Zero-point energy of singlet BrGeI with the exact kinetic energy

In singlet BrGeI, let ρ₁ and ρ₂ be the vectors from the central Ge to Br and I, in units of 2.371 and 2.587 Å, and θ the angle between them. Put uᵢ = 1/|ρᵢ|, zᵢ = 1 − uᵢ and d = cos θ + 0.221. With the commonest isotopes and the centre of mass removed, in cm⁻¹,

H = −0.038∇₁² − 0.01985∇₂² − (0.2014∇₁ + 0.1846∇₂)² + V₁ + V₂ + (0.038u₁² + 0.01985u₂²)(331000d² + 180000d³) + W,
V₁ = 235000z₁² − 304000z₁³ + 10000000z₁⁶,
V₂ = 227000z₂² − 308000z₂³ + 10000000z₂⁶,
W = 58000z₁z₂ − 4100z₁u₁d − 2300z₂u₂d.

The potential was fitted to B3LYP/def2-TZVPP gradients near equilibrium, except for the sixth powers, which were added to keep each Vᵢ above most of its quadratic term. The rounded numbers define H. Bound the lowest of its levels E₀ ≤ E₁ ≤ … with zero angular momentum. All claims are about this model, not about experiment.

Bounds, including any figure marked "at least", are rounded outwards (lower ones down, upper ones up), and the coefficients of inequalities in the safe direction. Gaps and percentages come from the printed bounds.

Three steps lead to a solvable operator below H. The term with the sum of gradients is the central Ge atom's kinetic energy, which is nonnegative and is dropped. By Sturm's theorem V₁ ≥ 190000z₁² and V₂ ≥ 181000z₂². And completing squares, 58000z₁z₂ ≥ −25000z₁² − 33700z₂², −4100z₁u₁d ≥ −4100z₁² − 27000·0.038u₁²d² and −2300z₂u₂d ≥ −2470z₂² − 27000·0.01985u₂²d².

At zero angular momentum ψ depends only on the lengths ρᵢ and on c = cos θ, and on ρ₁ρ₂ψ each −∇ᵢ² acts as −∂²/∂ρᵢ² + uᵢ²L², with L² = −∂_c(1 − c²)∂_c. What is left therefore separates, since both bonds see the same angular operator L² + 304000d² + 180000d³. Its lowest levels λ are at least 536.67, 1609.32 and 2679.16, as found in Legendre polynomials with the potential among high degrees replaced by its minimum.

Each bond is then a Kratzer problem k(−∂²/∂ρ² + λu²) + Dz², with levels D(1 − g/n²) for g = D/k and n = v + ½ + √(g + λ + ¼), v = 0, 1, …. For Ge–Br, k = 0.038 and D = 190000 − 25000 − 4100 = 160900, so g ≈ 4234210 and the lowest has n − √g ≈ 0.630461 and an energy of at least 98.55. For Ge–I, k = 0.01985 and D = 181000 − 33700 − 2470 = 144830, so g ≈ 7296220 and the lowest has n − √g ≈ 0.599385 and an energy of at least 64.25. Adding the two bonds' energies at the same λ, for quanta (v₁, v₂, angular), gives E₀ ≥ 162.8 from (0, 0, 0), E₁ ≥ 224.78 from (0, 0, 1), E₂ ≥ 269.9 from (0, 1, 0) and E₃ ≥ 286.58 from (0, 0, 2) (800 ms).

That bound on E₀ is 126 under the best upper bound below, or 44% of E₀. In the best trial state below (uncertified), the central atom's kinetic energy accounts for 76 of it, the lowered stretching curves for 24 and the cross terms for 17; the other 9 is gained by relaxing the state.

Temple's inequality needs a bound on E₁ above E₀ ≈ 289.1, and 224.78 is below it. Call the separable operator H₀. The levels of H₀ + t(H − H₀) rise with t, so a lower bound at one t holds at all larger t, and for H. If at some t a level's Ritz value is under the known bound on the next, Lehmann's method bounds that level and all lower ones from below. Starting from the separable state (0, 0, 3), with 520 functions (32 s):

t | known | Ritz value of the level beneath, at this t | new bounds
0.04 | E₆ ≥ 348.17 | 344.5 | E₅ ≥ 344.4
0.08 | E₅ ≥ 344.4 | 339.9 | E₄ ≥ 339.8
0.22 | E₄ ≥ 339.8 | 333.7 | E₃ ≥ 333.7, E₂ ≥ 327.2
0.62 | E₂ ≥ 327.2 | 322.5 | E₁ ≥ 322.4

Now take ρ₁^1731.2 exp(−1730ρ₁) ρ₂^2053.2 exp(−2052ρ₂) (1 − cos θ)^214(1 + cos θ)^136 times a polynomial in ρ₁, ρ₂ and cos θ. All integrals are rational multiples of its norm (4.3 s). The Ritz energy ε is an upper bound, and with E₁ ≥ 322.4 and the variance σ², Temple's lower bound is ε − σ²/(322.4 − ε), provided that the denominator is positive.

degree | functions | ε | σ² | Temple's bound | gap/E₀
0 | 1 | 298.2 | 2963 | 175.7 | 42%
2 | 10 | 289.8 | 346.7 | 279.1 | 3.7%
4 | 35 | 289.2 | 34.86 | 288.1 | 0.38%
6 | 84 | 289.149 | 2.996 | 289.058 | 0.031%
8 | 165 | 289.1455 | 0.2350 | 289.1383 | 0.0025%
10 | 286 | 289.14528 | 0.01764 | 289.14474 | 0.00019%

So 289.14474 ≤ E₀ ≤ 289.14528 for singlet BrGeI. The harmonic frequencies of this H are 271.608, 223.700 and 83.900, and half their sum, 289.604, is too high by at least 0.45. The best state has ⟨z₁⟩ = 0.00114, ⟨z₂⟩ = 0.000901 and ⟨d⟩ = −0.00081, uncertified.

Gaps and ratios use the printed bounds unless stated. Intermediate decimals and uncertified values are each rounded from full precision, but the half sum and the gain from relaxing use the printed ones. The final lower bound is the row of degree 10.